Frustrated array of π junctions at offset charge 1/2 on the lattice of corner-sharing octahedra: moment bootstrap

On the infinite lattice of corner-sharing octahedra (the anion sites of a cubic perovskite), each site has a phase θ and an integer charge n = −i∂/∂θ. A site has 8 neighbours. With ν = n − 1/2 and θ_ij = θ_i − θ_j,
H = ½ Σ ν_i² + ¼ Σ_⟨ij⟩ cos θ_ij.
Bound the ground-state energy per site, e.

Bounds and proved ranges are rounded outwards (lower ends down, upper ends up). Gaps come from the rounded bounds.

A first lower bound is an uncertainty relation. Let C + iS = −¼ Σ_j exp i(θ − θ_j) around a site, so that C² + S² ≤ 4. For A = ν − i(0.4)S, A†A ≥ 0 reads ν² ≥ 0.4C − 0.16S². A site's energy is at least ½ν² − ½C ≥ 0.08C² − 0.3C − 0.32, so e ≥ −0.60125. Using instead ν² ≥ 1/4 and C ≤ 2 gives −7/8.

Trial states give the upper bounds −0.065 from a mean-field product with ⟨n⟩ = 0.50 and |⟨exp iθ⟩| = 0.70; −0.069 from a product of clusters of 4 sites.

The bootstrap works with the moments of a large periodic lattice's ground state, which stays a ground state when averaged over the space group, complex conjugation, the global phase and (θ, ν) → (−θ, −ν). Let 1 be a neighbour of site 0, with a prime for another such neighbour, and average over the choices. Products are Weyl-ordered. Then
e = ½⟨ν²⟩ + ⟨cos(θ₀ − θ₁)⟩.
Minimizing this under constraints that the ground state obeys gives a lower bound. For any operators O, the matrix ⟨O†O′⟩ is positive (positivity), and ⟨[H, O]⟩ = 0 (stationarity). As no O can lower the energy, the matrix G(O, O′) = ½⟨O†[H, O′] + O′†[H, O]⟩ is positive too (stability). For example,
⟨[H, ν₀ exp i(θ₀ − θ₁)]⟩ = 1/8 + (7/8)⟨cos(θ₁ − θ₁′)⟩ − ⟨ν₀ν₁ cos(θ₀ − θ₁)⟩ + ⟨ν₀² cos(θ₀ − θ₁)⟩ − (1/8)⟨cos(2θ₀ − 2θ₁)⟩ − (7/8)⟨cos(2θ₀ − θ₁ − θ₁′)⟩ = 0
G(ν, ν) = −⟨cos(θ₀ − θ₁)⟩
G(exp(iθ), exp(iθ)) = 1/2
G(ν exp(iθ), ν exp(iθ)) = 1/8 + (3/2)⟨ν²⟩ − ⟨cos(θ₀ − θ₁)⟩
G(exp(iθ), ν exp(iθ)) = 1/4 + ⟨ν²⟩

The first rung is positivity for the operators 1, ν₀, and ν_j and exp ±iθ_0j for the 8 neighbours j of site 0. Later rungs add stationarity and stability, which grow with the moments in use, and these groups of operators (not counting any that the first rung has):
phases (9 operators): exp iθ within one step
doubles (16 operators): exp 2iθ_ij on bonds at site 0
kicks (50 operators): exp iθ_i times 1, ν_i, ν_j or exp iθ_ij on the same bonds
currents (32 operators): ν_i exp ±iθ_ij there
integers: ⟨O†N(N − 1)O′⟩ is positive for phase factors O, as N = n₀ or n₀ + n_j is a whole number
Each dual certificate is checked in interval arithmetic. Its residual is controlled by a priori bounds from ⟨ν²⟩ ≤ 2.3, which holds because e is at most the energy of n = 0.

Each row keeps the earlier constraints. Where there was a choice, the first column shows the gap that each candidate would leave, and the best was taken. Gaps to −0.069 are relative to the best trial state's gain over the state n = 0, which is 1/8 + 0.069 = 0.194.
gap if added | added | moments | largest matrix | e ≥ | gap | seconds (other candidates excluded)
– | first rung | 17 | 26 | −0.251 | 94% | 0.02
phases 94%, doubles 94%, kicks 55%, currents 55%, integers 90%, stationarity 94%, stability 94% | kicks | 55 | 50 | −0.175 | 55% | 0.04
phases 55%, doubles 55%, currents 55%, integers 51%, stationarity 53%, stability 54% | integers | 140 | 50 | −0.168 | 51% | 0.05
phases 51%, doubles 51%, currents 48%, stationarity 51%, stability 51% | currents | 145 | 58 | −0.163 | 48% | 0.08
phases 48%, doubles 48%, stationarity 48%, stability 47% | stability | 339 | 58 | −0.160 | 47% | 0.4
phases 47%, doubles 46%, stationarity 44% | stationarity | 339 | 58 | −0.155 | 44% | 0.5
phases 44%, doubles 44% | doubles | 433 | 74 | −0.154 | 44% | 0.8
– | phases | 433 | 74 | −0.154 | 44% | 1
The last rung has 43 stationarity equations. Its gap is 50% without currents, 49% without integers, 48% without stability, 46% without stationarity, 45% without kicks and still 44% without doubles or without phases.

Some optimal moments of the first and last rungs follow. They are uncertified, and quantities at an optimum use their unrounded values. Extremizing a moment on the last rung, with the energy held below the best trial state's, proves a range for it. A dash marks a first-rung moment that isn't in e.
moment | first rung | last rung | proved range
⟨ν²⟩ | 0.18 | 0.31 | 0.26 to 0.54
⟨cos(θ₀ − θ₁)⟩ | −0.34 | −0.31 | −0.34 to −0.20
⟨ν₀ν₁⟩ | – | −0.03 | −0.17 to 0.19
⟨cos(2θ₀ − 2θ₁)⟩ | – | 0.08 | −0.15 to 0.21
At the last optimum, G(exp(iθ), ν exp(iθ))² ≤ G(exp(iθ), exp(iθ)) G(ν exp(iθ), ν exp(iθ)) reads 0.555² ≤ 0.500 × 0.889. In all, −0.154 ≤ e ≤ −0.069. Fitted to the last rung's moments, the operator A ≈ ν₀ + 0.42i Σ_j sin θ_0j + 0.35i Σ_j sin 2θ_0j has ⟨A†A⟩ = 0.0055 before rounding, against 0.31 for its first term alone, so its square is a nearly tight constraint.

With kicks, integers, currents, stability and stationarity added, at other Josephson couplings:
factor | e ≥ | trial state's e | ⟨ν²⟩
1/4 | 0.066 | 0.089 | 0.250 to 0.313
1/2 | −0.002 | 0.044 | 0.25 to 0.39
2 | −0.49 | −0.36 | 0.32 to 0.72
4 | −1.23 | −1.06 | 0.53 to 0.99